A correlation in the three-state Potts antiferromagnet on the square–hexagon–dodecagon lattice

The infinite square–hexagon–dodecagon lattice has sites A to L in each cell (x,y). The bonds are A–B, A–C, A–L(0,−1), B–D, B–K(1,−1), C–D, C–E, D–F, E–G, E–H, F–I, F–J, G–J(−1,0), G–K, H–I, H–K, I–L, J–L and their translates, where a bare letter means cell 0. Each site has one of the colours a, b, c, and δᵢⱼ is 1 for equal colours and 0 otherwise. The Boltzmann weight has a factor (1/5)^δᵢⱼ for each bond. Bound ⟨δᵢⱼ⟩ on sites G and K, averaged over the lattice's symmetries, in any periodic Gibbs state.

Bounds are rounded outwards (lower ones down, upper ones up), and the gaps between them come from the printed numbers.

Averaging over lattice symmetries and permuting the colours keeps a state Gibbs. In a Gibbs state any finite set of free sites has Boltzmann probabilities given its boundary (the Dobrushin–Lanford–Ruelle equations), but the boundary's distribution is unknown. So any quantity's average lies between its least and greatest conditional mean, and terms that average to zero by symmetry may be added to it first. The tables give these conditional means, with one boundary state for each distinct row of means, and in each ⟨X⟩ is the wanted average.

Let site 0 = A be free, with the boundary 1 = B, 2 = C, 3 = L(0,−1). Take X = δ₀₁.
boundary | odds a:b:c | X
aaa | 1:125:125 | 1/251
aab | 1:5:25 | 1/31
abb | 5:1:25 | 5/31
abc | 1:1:1 | 1/3
X is least at aaa, so ⟨X⟩ ≥ 1/251. X is greatest at abc, so ⟨X⟩ ≤ 1/3.

Let sites 0 = A and 1 = B be free, with the boundary 2 = C, 3 = L(0,−1), 4 = D, 5 = K(1,−1). Take X = δ₀₁.
boundary | X
aaaa | 139/889
aaab | 0.128
aabb | 15/229
aabc | 11/313
abab | 27/137
abac | 11/201
X is least at aabc, so ⟨X⟩ ≥ 11/313. X is greatest at abab, so ⟨X⟩ ≤ 27/137.

Let sites 0 = A, 1 = B and 2 = C be free, with the boundary 3 = L(0,−1), 4 = D, 5 = K(1,−1), 6 = E. Take X = δ₀₁, Y = δ₀₅, V = δ₁₃ and W = δ₄₆. By symmetry ⟨Y⟩ = ⟨V⟩ and ⟨Y⟩ = ⟨W⟩.
boundary | X | Y | V | W | X − (1/38)(Y − V) + (1/229)(Y − W) | X − (1/14)(Y − V) − (1/44)(Y − W)
aaaa | 0.12861 | 0.20775 | 0.02638 | 1 | 0.120 | 0.1337
aaab | 0.133 | 0.179 | 0.027 | 0 | 0.130 | 0.118
aaba | 0.113 | 0.553 | 0.184 | 1 | 0.101 | 0.097
aabb | 0.0814 | 0.6973 | 0.1714 | 0 | 0.071 | 0.028
aabc | 0.157 | 75/181 | 0.210 | 0 | 0.153 | 0.133
abaa | 0.0814 | 0.1395 | 0.1714 | 0 | 0.083 | 0.081
abab | 0.0955 | 31/357 | 0.1862 | 1 | 0.094 | 0.123
abac | 27/217 | 3/49 | 0.206 | 0 | 0.129 | 0.133
abba | 11/217 | 251/357 | 0.534 | 0 | 0.049 | 0.023
abbb | 0.0534 | 0.6861 | 0.5611 | 1 | 0.0487 | 0.052
abbc | 0.0675 | 251/421 | 0.5996 | 0 | 0.070 | 0.054
abca | 11/217 | 15/49 | 0.777 | 0 | 0.064 | 0.077
abcb | 0.043 | 155/421 | 0.790 | 1 | 0.051 | 0.087
abcc | 11/281 | 0.489 | 0.796 | 0 | 0.049 | 0.050
X − (1/38)(Y − V) + (1/229)(Y − W) is least at abbb, so ⟨X⟩ ≥ 0.0487. X − (1/14)(Y − V) − (1/44)(Y − W) is greatest at aaaa, so ⟨X⟩ ≤ 0.1337.

Using every such identity gives a linear program for the boundary states' probabilities. Each row below adds one set of free sites, which replaces any that it contains. Gaps are relative to |⟨δᵢⱼ⟩ − 1/3|, the distance from random states, which is 0.256 at the last row's midpoint.
region added | unknowns | ⟨δᵢⱼ⟩ ≥ | ⟨δᵢⱼ⟩ ≤ | gap | time
each single site | 5 | 0.003 | 0.334 | 129% | 0.02 s
A, B | 10 | 0.041 | 0.190 | 58% | 0.01 s
A, C | 20 | 0.041 | 0.190 | 58% | 0.02 s
L(0,−1), A | 30 | 0.041 | 0.190 | 58% | 0.04 s
A, B, C | 24 | 0.049 | 0.125 | 30% | 0.04 s
K(1,−1), A, B | 55 | 0.051 | 0.097 | 18% | 0.09 s
A, B, C, D | 49 | 0.051 | 0.097 | 18% | 0.05 s
A, B, C, D, E | 41 | 0.067 | 0.090 | 9.0% | 0.2 s
J(0,−1), L(0,−1), G(1,−1), K(1,−1), A, B | 72 | 0.068 | 0.088 | 7.8% | 0.5 s
A, B, C, D, E, F, H | 153 | 0.070 | 0.084 | 5.5% | 6 s

In row 8, the range is [0.055, 0.109] from one region and its own symmetries alone, the same with identities between single sites and [0.067, 0.092] with those between pairs. The largest shifts, in total variation, that each neighbour alone can cause in a site's distribution sum to as much as 3×20/31 ≈ 1.94, so Dobrushin's criterion does not apply. With the weight (1/5)^(δᵢⱼ) changed to w^(δᵢⱼ), row 8 gives [0.016, 0.033] at w = 1/15, [0.036, 0.059] at w = 1/8, [0.127, 0.141] at w = 1/3 and [0.194, 0.199] at w = 1/2.